A Delsarte–Yudin test of orthogonal simplices with 3, 4, 4 and 4 vertices as a ground state of 1/r on S¹⁰

N = 15 classical particles lie on the unit sphere in ℝ¹¹, and r is the chord between two. The energy E sums 1/r over all 105 pairs, and E₀ is its minimum. The candidate is the vertices of regular simplices of 3, 4, 4 and 4 points, centred at 0 in mutually orthogonal subspaces.

Bounds are rounded outwards (lower ones down, upper ones up). Unlike other decimals, differences from a bound (also as percentages) use its printed value, and shares of the slack are rounded so that they add up.

The simplices contain 3 pairs with inner product −1/2 and 18 pairs with inner product −1/3, and the other 84 pairs are orthogonal.

With t = x·y = 1 − r²/2, a pair has f(t) = 1/(2 − 2t)^(1/2). The zonal polynomials of S¹⁰ are P₁ = t, P₂ = (11t² − 1)/10, P₃ = (13t³ − 3t)/10, P₄ = (65t⁴ − 26t² + 1)/40, P₅ = (17t⁵ − 10t³ + t)/8, … Decimals are calculated from unrounded values, and then rounded.
t | partners n (mean) | f | P₂ | P₃ | P₄ | P₅
−1/2 | 2/5 | 0.5773503 | 7/40 | −1/80 | −23/640 | 7/256
−1/3 | 12/5 | 0.6123724 | 1/45 | 7/135 | −11/405 | −1/243
0 | 56/5 | 0.7071068 | −1/10 | 0 | 1/40 | 0
So E/N = ½ Σ n f = 4.810115. The candidate's structure factors S_k = 1 + Σ n P_k are S₁ = 0, S₂ = 1/300, S₃ = 403/360, S₄ = 51859/43200, S₅ = 10379/10368, so it's a 1-design. Any configuration's S_k are sums of squares, and for h = Σ c_k P_k,
2E/N = 15c₀ − h(1) + Σ n (f − h) + Σ_(k≥1) c_k S_k.
A bound needs h ≤ f and c₁, c₂, … ≥ 0.

Interpolating f at its own −1/2, −1/2, −1/3, −1/3, 0, 0 gives Newton coefficients 0.5773503, 0.1924501, 0.1060975, 0.06565518, 0.05529017, 0.04854991, and h = 0.7339597 + 0.4052197 P₁ + 0.2894841 P₂ + 0.1817406 P₃ + 0.0838195 P₄ + 0.02284702 P₅. It proves E₀/N ≥ 4.6461, and misses the candidate by (c₂S₂ + c₃S₃ + c₄S₄ + c₅S₅)/2 ≈ 0.164.

In an ideal 2-design, the 14 partners would have Σt = −1, Σt² = 4/11. Radau quadrature puts them at −1 and the root of 143t + 7, that is at −1, −0.049, with weights 0.33, 13.67. Let h touch f nearby. The divided differences of f at −1, −1/15, −1/15 are
order 0: 0.5, 0.6846532, 0.6846532
order 1: 0.1978427, 0.3209312
order 2: 0.1318805
Newton's products expand as
t + 1 = 1 + P₁
(t + 1)(t + 1/15) = 26/165 + (16/15) P₁ + (10/11) P₂
So h = 0.7186239 + 0.3385153 P₁ + 0.1198914 P₂. The slack f − h = (t + 1)(t + 1/15)² f⁽³⁾(ξ)/6 is nonnegative, like every derivative of f. Hence E₀/N ≥ (15c₀ − h(1))/2 ≈ (15 × 0.7186239 − 1.177031)/2, and
4.80116 ≤ E₀/N ≤ 4.81012.

These bounds differ by 0.00896, which is 2.6% of the 0.350 saved over random positions. Of the slack, 15.7% comes from t = −1/2, 52.6% from t = −1/3, 29.5% from t = 0 and 2.2% from S₂. The best of 100 numerical descents has the candidate's energy, to 0.01% of the gap, so its optimality is left open here.

Lower degrees give 4.781 (degree 1, contacts at −0.071).